A lower bound on the ¹P° energy of Ba⁴⁸⁺, starting from three moments of the distance between electrons

In Ba⁴⁸⁺, N = 8 electrons move around a fixed nucleus of charge Z = 56. In atomic units their nonrelativistic Hamiltonian is H = Σ h_i + Σ 1/r_ij, with h = −½∇² − Z/r and the second sum over the 28 pairs. We bound E, the lowest energy with total spin S = 0, orbital angular momentum L = 1 and odd parity, in the continuum and not just in a basis set. H conserves those and the z components of S and L, so we fix them all. States and levels of H always mean those of this sector. Working is shown rounded, but the final bounds have been verified in interval arithmetic from the exact integrals. Bounds on E are rounded outwards, and the windows between them come from the printed numbers. Some other working uses unrounded values, so its last digits may not match, and a number printed as zero may only be small.

Shells and pairs
The levels of h are −Z²/2n², which is −1568 for the K shell (1s) and −392 for the L shell (2s and 2p). Call everything orthogonal to them external, or X. There h ≥ −Z²/18 = −174.2. The lowest occupation of the shells is K²L⁶, with a one-electron energy of −(7/4)Z² = −5488. Its only ¹P° term comes from the configuration 1s² 2s 2p⁵.

The mean of any function of r₁₂ in a pair state is a combination of the direct and exchange radial integrals F^k and G^k of its k-th Legendre component. For Z = 1 these are:
integral | r₁₂ | 1/r₁₂ | 1/r₁₂²
F⁰(1s,1s) | 35/16 | 5/8 | 2/3
F⁰(1s,2s) | 1007/162 | 17/81 | 0.09007
G⁰(1s,2s) | −896/19683 | 16/729 | 512/10935
F⁰(1s,2p) | 2549/486 | 59/243 | 0.08833
G¹(1s,2p) | −896/2187 | 112/2187 | 256/3645
F⁰(2s,2s) | 2167/256 | 77/512 | 4/105
F⁰(2s,2p) | 2001/256 | 83/512 | 17/420
G¹(2s,2p) | −837/256 | 45/512 | 3/56
F⁰(2p,2p) | 1815/256 | 93/512 | 11/210
F²(2p,2p) | −165/256 | 45/512 | 2/21

They scale as 1/Z, Z and Z². Here are the pair states at Z = 56, with the mean number of pairs that the ¹P° term has in each.
pair | number | integrals | ⟨r₁₂⟩ | ⟨1/r₁₂⟩ | ⟨1/r₁₂²⟩
1s² ¹S | 1 | F⁰ | 0.03906 | 35.00 | 2091
1s2s ¹S | 1/2 | F⁰ + G⁰ | 0.1102 | 12.98 | 429.3
1s2s ³S | 3/2 | F⁰ − G⁰ | 0.1118 | 10.52 | 135.6
1s2p ¹P° | 5/2 | F⁰ + (1/3)G¹ | 0.09122 | 14.55 | 350.4
1s2p ³P° | 15/2 | F⁰ − (1/3)G¹ | 0.09610 | 12.64 | 203.6
2s² ¹S | 0 | F⁰ | 0.1512 | 8.422 | 119.5
2s2p ¹P° | 2 | F⁰ + (1/3)G¹ | 0.1201 | 10.72 | 182.9
2s2p ³P° | 3 | F⁰ − (1/3)G¹ | 0.1590 | 7.438 | 70.93
2p² ¹S | 2/3 | F⁰ + (2/5)F² | 0.1220 | 12.14 | 283.7
2p² ³P | 6 | F⁰ − (1/5)F² | 0.1289 | 9.188 | 104.5
2p² ¹D | 10/3 | F⁰ + (1/25)F² | 0.1261 | 10.37 | 176.2
The pairs 2s² ¹S and 2p² ¹S have the same symmetry. The element between them, −G¹(2s,2p)/√3, is 0.03371 for r₁₂ and −2.842 for 1/r₁₂.

The upper bound
Summed over the pairs, the repulsion is 35.00 + (1/2)·12.98 + (3/2)·10.52 + (5/2)·14.55 + (15/2)·12.64 + 2·10.72 + 3·7.438 + (2/3)·12.14 + 6·9.188 + (10/3)·10.37 = 330.0, so the hydrogenic state has the energy −5158.0. With Z − q in place of Z in its orbitals, it has −(7/4)(Z² − q²) + 5.893(Z − q). That is least at q = 1.68, and gives E ≤ −5162.9. Hydrogenic orbitals with the separate charges 55.6 for 1s, 53.9 for 2s and 52.7 for 2p, made orthogonal in order of n, give E ≤ −5165.9.

A first lower bound
Bazley's inequality says that 1/r₁₂ ≥ Π(Π r₁₂ Π)⁻¹Π for any projector Π on pair states. For each pair we may choose Π according to where the other electrons are, since that commutes with everything that acts on the pair. Take Π to project on the KK, KL or LL pair states, whichever makes the number of K electrons 2. The resulting Hamiltonian conserves the occupation of the shells. With two K electrons, each pair within the K and L shells keeps a repulsion of 1/⟨r₁₂⟩. The exception is 2s² ¹S with 2p² ¹S, whose 2 × 2 matrix has to be inverted. That gives them 7.050 and 8.735, with −1.948 between them. All other pairs keep nothing.

In K²L⁶ the repulsion kept is 25.60 + (1/2)·9.075 + (3/2)·8.943 + (5/2)·10.96 + (15/2)·10.41 + 2·8.325 + 3·6.288 + (2/3)·8.735 + 6·7.758 + (10/3)·7.927 = 263.3, which gives an energy of −5224.7. In K²L⁵X, the K and L electrons must have spin 1/2. Of such terms, 1s² 2s² 2p³ ²D° keeps the least repulsion, 25.60 + 9.075 + 3·8.943 + (3/2)·10.96 + (9/2)·10.41 + 7.050 + (3/2)·8.325 + (9/2)·6.288 + (3/2)·7.758 + (3/2)·7.927 = 196.1. In the same way, each other occupation that occurs in the sector has a floor under its energy.
occupation | one-electron energy ≥ | lowest term | repulsion kept | floor
K²L⁵X | −5270.2 | 1s² 2s² 2p³ ²D° | 196.1 | −5074.1
K²L⁴X² | −5052.4 | 1s² 2s² 2p² with 1s² 2p⁴ ³P | 145.6 | −4906.9
KL⁷ | −4312.0 | – | 0 | −4312.0
KL⁶X | −4094.2 | – | 0 | −4094.2
KL⁵X² | −3876.4 | – | 0 | −3876.4
L⁷X | −2918.2 | – | 0 | −2918.2
L⁶X² | −2700.4 | – | 0 | −2700.4
Of the remaining occupations that symmetry doesn't rule out, K²L³X³ has the lowest floor, −4731.7.
Every floor is higher, so E ≥ −5224.7.

Spending the spare energy
The other occupations have energy to spare, and we can trade it for more repulsion in the lowest one. Write V = 1/r₁₂, W = Π(Π r₁₂ Π)⁻¹Π and Q = 1 − Π. Bazley's inequality loses Δ = ΠVΠ − W. For any operator Y, expanding (1 − r₁₂Y)†V(1 − r₁₂Y) ≥ 0 gives V ≥ Y + Y† − Y†r₁₂Y. With Y = (1 − τ)W + τVΠ, that is V ≥ ΠVΠ − (1 − τ)²Δ + τ(QVΠ + ΠVQ). The last term takes the pair out of Π, and we remove it by completing a square with any κ > 0:
V ≥ ΠVΠ − (1 − τ)²Δ − τ²σ²/κ − κQ, where σ² = ΠV²Π − (ΠVΠ)².
The best τ is Δκ/(Δκ + σ²), which recovers τΔ. In return, a pair that is outside Π now attracts with strength κ. We use this only where the other electrons' shells are those of K²L⁶ less a pair in Π, with its own κ and τ for KK, KL and LL pairs, and keep Bazley's inequality elsewhere.

For example, 1s2p ³P° has Δ = 12.64 − 1/0.09610 = 2.23 and σ² = 203.6 − 12.64² = 43.8. For small κ a class of pairs recovers about κΔ²/σ². Q can be divided as well. Let a pair with both electrons external pay κ′ in place of κ. If σ′² is the share of σ² that comes from such states, then σ²/κ becomes (σ² − σ′²)/κ + σ′²/κ′. Finding σ′² takes further exact integrals, beyond the three moments. Summed over the pairs:
pairs | Δ | σ² | σ′² | Δ²/σ²
KK | 9.40 | 866 | 601 | 0.10
KL | 30.1 | 843 | 313 | 1.1
LL | 27.2 | 618 | 366 | 1.2

Each other occupation pays for every pair whose removal leaves the same shells as removing a pair from K²L⁶. Its spare energy, the height of its floor above −5224.7, has to cover both that payment and the gain in the bound.
occupation | spare energy | payment
K²L⁵X | 150.6 | 2κ_KL + 5κ_LL
K²L⁴X² | 317.8 | κ′_LL
KL⁷ | 912.7 | 7κ_KK + 21κ_KL
KL⁶X | 1130 | κ_KK + 6κ_KL
KL⁵X² | 1348 | κ′_KL
L⁷X | 2306 | 7κ_KK
L⁶X² | 2524 | κ′_KK

The occupation with the least to spare for each payment is K²L⁵X. A unit of its spare energy buys at first 1.1/2 = 0.54 from KL pairs or 1.2/5 = 0.24 from LL pairs, if κ′ = κ. It pays nothing for KK pairs, so only the other occupations limit κ_KK. We optimize the prices in several forms, to two digits, and note which occupation has the least left over.
form | κ_KK | κ_KL | κ_LL | κ′_KK | κ′_KL | κ′_LL | least left over | gain
all equal | 18 | 18 | 18 | 18 | 18 | 18 | K²L⁵X | 24.6
only KK pairs | 120 | 0 | 0 | 120 | 0 | 0 | KL⁷ | 5.3
only KK and KL pairs | 21 | 35 | 0 | 21 | 35 | 0 | KL⁷ | 18.4
only KK and LL pairs | 120 | 0 | 26 | 120 | 0 | 26 | K²L⁵X | 19.9
κ′ = κ in each class | 53 | 24 | 14 | 53 | 24 | 14 | K²L⁵X | 27.7
all free | 54 | 23 | 13 | 2400 | 1300 | 270 | K²L⁵X | 38.5

The proof
KK pairs: σ²/κ is 265/54 + 601/2400 = 5.16, so take τ = 0.65 ≈ 9.40/(9.40 + 5.16). The loss is 0.35²·9.40 + 0.65²·5.16 = 3.33.
KL pairs: σ²/κ is 530/23 + 313/1300 = 23.3, so take τ = 0.56 ≈ 30.1/(30.1 + 23.3). The loss is 0.44²·30.1 + 0.56²·23.3 = 13.1.
LL pairs: σ²/κ is 252/13 + 366/270 = 20.7, so take τ = 0.57 ≈ 27.2/(27.2 + 20.7). The loss is 0.43²·27.2 + 0.57²·20.7 = 11.8.
So K²L⁶ keeps a repulsion of 330.0 − 28.2 = 301.8, for an energy of −5186.2. After paying, the lowest other floors are −5074.1 − 2·23 − 5·13 = −5185.1 for K²L⁵X, −4906.9 − 270 = −5176.9 for K²L⁴X² and −3876.4 − 1300 = −5176.4 for KL⁵X².

Result
−5186.3 ≤ E ≤ −5165.9. The window of 20.4 is 6.2% of the hydrogenic state's repulsion, where Bazley's inequality alone left 58.8.